Moment hierarchy for a compass–Heisenberg-type model on a six-coordinated tetragonal net, K = (−1, −1), J = −0.3

Spins 1/2 with Pauli matrices σ = (X, Y, Z) sit on an infinite six-coordinated tetragonal net. Its 3D cell has four sites (A1 to A4), and A2(−1,1,1) is A2 shifted by (−1,1,1) cells. Each cell's twelve bonds form two symmetry classes:
class 1, K₁ = −1: x-bonds A1–A2, A1–A2(−1,1,1), A1–A3, A1–A3(0,−1,0), A2–A4, A2–A4(0,−1,0), A3–A4, A3–A4(−1,1,1) (making sheets)
class 2, K₂ = −1: y-bonds A1–A2(0,0,1), A3–A4(−1,0,0); z-bonds A1–A3(0,0,1), A2–A4(−1,0,0) (making squares)
H = Σ K σᵞᵢσᵞⱼ + J Σ σᵢ·σⱼ counts each bond once, with J = −0.3. Here γ is the bond's own axis. Bound the ground-state energy per site, e.

Bounds and proved ranges are rounded outwards (lower ends down, upper ends up), and a tiny safety margin can shift even round values. Gaps and percentages come from the printed numbers.

Let k₁, k₂ be the means of ⟨σᵞσᵞ⟩ over each class and c₁, c₂ those of ⟨σ·σ⟩ over each class. Then e = −2k₁ − k₂ − 0.6 c₁ − 0.3 c₂. A symmetry that permutes the bonds' axes permutes X, Y and Z with them, by a rotation that includes time reversal if the permutation is odd. One bond is diagonal in Bell states, with levels 1.9, 0.7, −1.3, −1.3. Term by term, e ≥ −3 × 1.3 = −3.9000.

Any state bounds e from above. These repeat a unit along the given cell vectors, perhaps with commuting or disjoint gates on top, so that interval arithmetic can evaluate them on the infinite lattice.
optimized unit | repeated by | e ≤
four unentangled spins | (1,0,0) (0,1,0) (0,0,1) | −2.9 + 10⁻⁶
four spins with 12 commuting gates exp(−iθSᶻSᶻ), one a bond, in local axes | (1,0,0) (0,1,0) (0,0,1) | −2.9452
one 16-site cluster | (2,−2,−2) (1,0,1) (0,1,0) | −2.9226
one 16-site cluster joined by four 4-site gates | (2,−2,−2) (1,0,1) (0,1,0) | −2.9284

The matrix ⟨P†Q⟩ over any list of operators is positive semidefinite in every state. A ground state averaged over symmetries keeps its energy, so entries can be equated under translations and 8 point operations, and many vanish or coincide by spin symmetries and time reversal. Optimizing over the remaining entries, or moments, is a semidefinite program, whose dual certificate is verified in interval arithmetic. The list is centred on A1, with 1 included, and reach is the sum of an operator's sites' distances from the centre, in bonds. For example, with A1, A2, A2(0,0,1), A3(0,0,1) as sites 0 to 3, the matrix's real part includes
P \ Q | X₀ | X₁ | X₂ | iZ₀Y₂ | iZ₀Y₃
X₀ | 1 | k₁ | ⟨X₀X₂⟩ | k₂ | ⟨Y₀Y₃⟩
X₁ | k₁ | 1 | ⟨X₁X₂⟩ | 0 | 0
X₂ | ⟨X₀X₂⟩ | ⟨X₁X₂⟩ | 1 | −⟨Y₀Y₃⟩ | 0
iZ₀Y₂ | k₂ | 0 | −⟨Y₀Y₃⟩ | 1 | ⟨Y₂Y₃⟩
iZ₀Y₃ | ⟨Y₀Y₃⟩ | 0 | 0 | ⟨Y₂Y₃⟩ | 1

rung | operators added (how many) | moments | e ≥ | relative gap to −2.9452 | uncertified k₁, k₂, c₁, c₂ | seconds
1 | X, Y, Z to reach 1 (21); H's own bond strings to reach 1 (18) | 26 | −2.9790 | 1.1% | 0.97, 0.16, 0.98, 0.99 | <0.1
2 | X, Y, Z to reach 2 (81); H's own bond strings to reach 3 (108) | 1332 | −2.9787 | 1.1% | 0.97, 0.16, 0.98, 0.99 | 0.8
3 | other Pauli strings on bonds to reach 1 (36) | 1332 | −2.9562 | 0.37% | 0.98, 0.11, 0.98, 0.99 | 0.8
4 | X, Y, Z to reach 4 (465); other Pauli strings on bonds to reach 3 (216) | 3618 | −2.9500 | 0.16% | 0.98, 0.10, 0.98, 0.99 | 20

Starting from rung 3's −2.9562, each group of operators is either dropped or extended by one shell, and the extensions' gains were used to choose rung 4:
operators | e ≥ if dropped | next reach (how many) | moments | e ≥ if extended
X, Y, Z | −2.9787 | 3 (219) | 1589 | −2.9518
H's own bond strings | −2.9562 | not run | – | –
other Pauli strings on bonds | −2.9787 | 3 (216) | 2898 | −2.9519

Rung 4 raises the −3.9000 found by hand to −2.9500, with a separate certificate that isn't printed. So −2.9500 ≤ e ≤ −2.9452, which is 0.0452 to 0.0500 below the unentangled state's −2.9. Diagonalizing 16 sites with periods (1,0,1) (1,0,−1) (1,−2,−1) gives an uncertified −2.9455. Minimizing and maximizing a mean under rung 3 and e ≤ −2.9452 bounds it too.
symmetry-averaged mean | rung 4, uncertified | best trial state | proved range
k₁ | 0.980 | 0.984 | 0.953 to 0.994
k₂ | 0.101 | 0.090 | 0.062 to 0.163
c₁ | 0.985 | 0.984 | not run
c₂ | 0.992 | 0.992 | 0.947 to 0.998

At other values of J, rung 3 and a state with commuting gates, its repeating unit and angles chosen afresh for each row, give these bounds, beside the rung's uncertified means:
J | e ≥ | e ≤ | relative gap | k₁ | k₂ | c₁ | c₂
−0.9 | −4.7396 | −4.7293 | 0.22% | 0.99 | 0.08 | 0.99 | 1.00
−0.7 | −4.1437 | −4.1332 | 0.25% | 0.99 | 0.09 | 0.99 | 0.99
−0.5 | −3.5490 | −3.5383 | 0.30% | 0.98 | 0.10 | 0.99 | 0.99
−0.1 | −2.3668 | −2.3552 | 0.49% | 0.97 | 0.13 | 0.97 | 0.98
0.1 | −1.9522 | −1.9429 | 0.48% | 0.97 | 0.13 | 0.96 | −0.72
0.5 | −1.5001 | −1.4999 | 0.013% | 1.00 | 0.00 | 1.00 | −1.00